Traces of powers of H for six Pauli strings on four qubits

Each site has a spin ½ with Pauli matrices X, Y, Z, and a string is a product of these. From symmetries and four moments of the spectrum, bound the lowest eigenvalue E₀ of
  (a) H = −4Y₂ + 4Z₃ + 3X₁X₂ − 4Z₁Z₃ − 2Z₂Y₃ − 3Y₂X₄
  (b) H = −Y₂ + Z₃ + X₁X₂ + Z₁Z₃ + Z₂Y₃ − Y₂X₄
  (c) H = 2Y₂ + Z₃ + 4X₁X₂ + 3Z₁Z₃ − 2Z₂Y₃ + 2Y₂X₄

Bounds are rounded outwards (lower ones down, upper ones up). Percentages come from the rounded numbers as printed.

(a) Let τ be the trace divided by 16, which picks out the constant term. Then τ(H) = 0 and τ(H²) = 16 + 16 + 9 + 16 + 4 + 9 = 70. The commuting pairs give
  2(−4Y₂)(4Z₃) = −32Y₂Z₃
  2(−4Y₂)(−4Z₁Z₃) = 32Z₁Y₂Z₃
  2(−4Y₂)(−3Y₂X₄) = 24X₄
  2(4Z₃)(3X₁X₂) = 24X₁X₂Z₃
  2(4Z₃)(−4Z₁Z₃) = −32Z₁
  2(4Z₃)(−3Y₂X₄) = −24Y₂Z₃X₄
  2(−4Z₁Z₃)(−3Y₂X₄) = 24Z₁Y₂Z₃X₄
so H² = 70 − 32Y₂Z₃ + 32Z₁Y₂Z₃ + 24X₄ + 24X₁X₂Z₃ − 32Z₁ − 24Y₂Z₃X₄ + 24Z₁Y₂Z₃X₄. Pairing equal strings, τ(H³) = 0 and τ(H⁴) = 70² + 32² + 32² + 24² + 24² + 32² + 24² + 24² = 10276.

By Samuelson's inequality, a value taken by a fraction w of a list is within √(variance·(1/w − 1)) of its mean. With w = 1/16, E₀ ≥ −√(70·15) = −5√42 ≥ −32.4038.

The string Z₂X₃ anticommutes with every term, so −E₀ is a level of equal multiplicity, and E₀² fills at least 1/8 of the spectrum of H². For H², the variance is τ(H⁴) − τ(H²)². Here the mean is 70 and the variance is 10276 − 4900 = 5376. So E₀² ≤ 70 + √(5376·7) = 70 + 112√3, and E₀ ≥ −16.2478.

The best mixed state proportional to (H − b)² has as its energy the lower root of τ(H²)x² − τ(H³)x − τ(H²)². From 70x² − 4900 = 0, E₀ ≤ −√70 ≤ −8.3666. To do better, take these blocks side by side (unnormalized, with Z = 1 on ↑):
  −i|↑↑↓⟩ − |↑↓↓⟩ + 7|↓↑↓⟩ + 7i|↓↓↓⟩ on sites 1, 2 and 3, with ⟨Y₂⟩ = ⟨Z₁Z₃⟩ = 24/25, ⟨Z₃⟩ = −1, ⟨X₁X₂⟩ = −7/25, ⟨Z₂Y₃⟩ = 0
  |↑⟩ + |↓⟩ on site 4, with ⟨X₄⟩ = 1
A term's mean is the product of its parts' means in the blocks. This gives ⟨H⟩ = −4·(24/25) + 4·(−1) + 3·(−7/25) − 4·(24/25) − 3·(24/25) = −77/5 = −15.4.

Hence −16.2478 ≤ E₀ ≤ −15.4, a gap of 5.5% of the trial energy's depth below the spectrum's mean (at 0). Numerically (uncertified) E₀ ≈ −15.5311, so the lower bound has 85% of the slack.

(b) Here τ(H²) = 1 + 1 + 1 + 1 + 1 + 1 = 6. The commuting pairs give
  2(−Y₂)(Z₃) = −2Y₂Z₃
  2(−Y₂)(Z₁Z₃) = −2Z₁Y₂Z₃
  2(−Y₂)(−Y₂X₄) = 2X₄
  2(Z₃)(X₁X₂) = 2X₁X₂Z₃
  2(Z₃)(Z₁Z₃) = 2Z₁
  2(Z₃)(−Y₂X₄) = −2Y₂Z₃X₄
  2(Z₁Z₃)(−Y₂X₄) = −2Z₁Y₂Z₃X₄
so H² = 6 − 2Y₂Z₃ − 2Z₁Y₂Z₃ + 2X₄ + 2X₁X₂Z₃ + 2Z₁ − 2Y₂Z₃X₄ − 2Z₁Y₂Z₃X₄. Pairing equal strings, τ(H³) = 0 and τ(H⁴) = 6² + 2² + 2² + 2² + 2² + 2² + 2² + 2² = 64.

With w = 1/16, E₀ ≥ −√(6·15) = −3√10 ≥ −9.4869.

The string Z₂X₃ anticommutes with every term, so E₀² fills at least 1/8 of the spectrum of H². Here the mean is 6 and the variance is 64 − 36 = 28. So E₀² ≤ 6 + √(28·7) = 20, and E₀ ≥ −2√5 ≥ −4.4722.

From 6x² − 36 = 0, E₀ ≤ −√6 ≤ −2.4494. To do better, take these blocks side by side:
  i|↑↑↑⟩ + 7|↑↑↓⟩ + |↑↓↑⟩ + 7i|↑↓↓⟩ − i|↓↑↓⟩ − |↓↓↓⟩ on sites 1, 2 and 3, with ⟨Y₂⟩ = 47/51, ⟨Z₃⟩ = −49/51, ⟨X₁X₂⟩ = ⟨Z₂Y₃⟩ = −14/51, ⟨Z₁Z₃⟩ = −47/51
  |↑⟩ + |↓⟩ on site 4, with ⟨X₄⟩ = 1
This gives ⟨H⟩ = −47/51 − 49/51 − 14/51 − 47/51 − 14/51 − 47/51 = −218/51 ≤ −4.2745.

Hence −4.4722 ≤ E₀ ≤ −4.2745, a gap of 4.6% of the trial energy's depth below the spectrum's mean (at 0). Numerically E₀ ≈ −4.2807, so the lower bound has 97% of the slack.

(c) Here τ(H²) = 4 + 1 + 16 + 9 + 4 + 4 = 38. The commuting pairs give
  2(2Y₂)(Z₃) = 4Y₂Z₃
  2(2Y₂)(3Z₁Z₃) = 12Z₁Y₂Z₃
  2(2Y₂)(2Y₂X₄) = 8X₄
  2(Z₃)(4X₁X₂) = 8X₁X₂Z₃
  2(Z₃)(3Z₁Z₃) = 6Z₁
  2(Z₃)(2Y₂X₄) = 4Y₂Z₃X₄
  2(3Z₁Z₃)(2Y₂X₄) = 12Z₁Y₂Z₃X₄
so H² = 38 + 4Y₂Z₃ + 12Z₁Y₂Z₃ + 8X₄ + 8X₁X₂Z₃ + 6Z₁ + 4Y₂Z₃X₄ + 12Z₁Y₂Z₃X₄. Pairing equal strings, τ(H³) = 0 and τ(H⁴) = 38² + 4² + 12² + 8² + 8² + 6² + 4² + 12² = 1928.

With w = 1/16, E₀ ≥ −√(38·15) = −√570 ≥ −23.8747.

The string Z₂X₃ anticommutes with every term, so E₀² fills at least 1/8 of the spectrum of H². Here the mean is 38 and the variance is 1928 − 1444 = 484. So E₀² ≤ 38 + √(484·7) = 38 + 22√7, and E₀ ≥ −9.8085.

From 38x² − 1444 = 0, E₀ ≤ −√38 ≤ −6.1644. To do better, start from the state with Z₁ = X₄ = 1, Y₂ = Z₃ = −1. With c = cos θ and s = sin θ, U = exp(iθG/2) has U†PU = cP + i·sPG if P anticommutes with G. Apply U in turn for
  G = X₁Z₂, c₁ = 15/17, s₁ = 8/17
  G = Z₂X₃, c₂ = 40/41, s₂ = −9/41
Only products of the fixed strings have nonzero means in the starting state, so ⟨Y₂⟩ = ⟨Z₁Z₃⟩ = ⟨Y₂X₄⟩ = −c₁c₂ = −600/697, ⟨Z₃⟩ = −c₂ = −40/41, ⟨X₁X₂⟩ = −s₁c₂ = −320/697, ⟨Z₂Y₃⟩ = −s₂ = 9/41. This gives ⟨H⟩ = 2·(−600/697) − 40/41 + 4·(−320/697) + 3·(−600/697) − 2·(9/41) + 2·(−600/697) = −6466/697 ≤ −9.2769.

Hence −9.8085 ≤ E₀ ≤ −9.2769, a gap of 5.7% of the trial energy's depth below the spectrum's mean (at 0). Numerically E₀ ≈ −9.2803, so the lower bound has over 99% of the slack.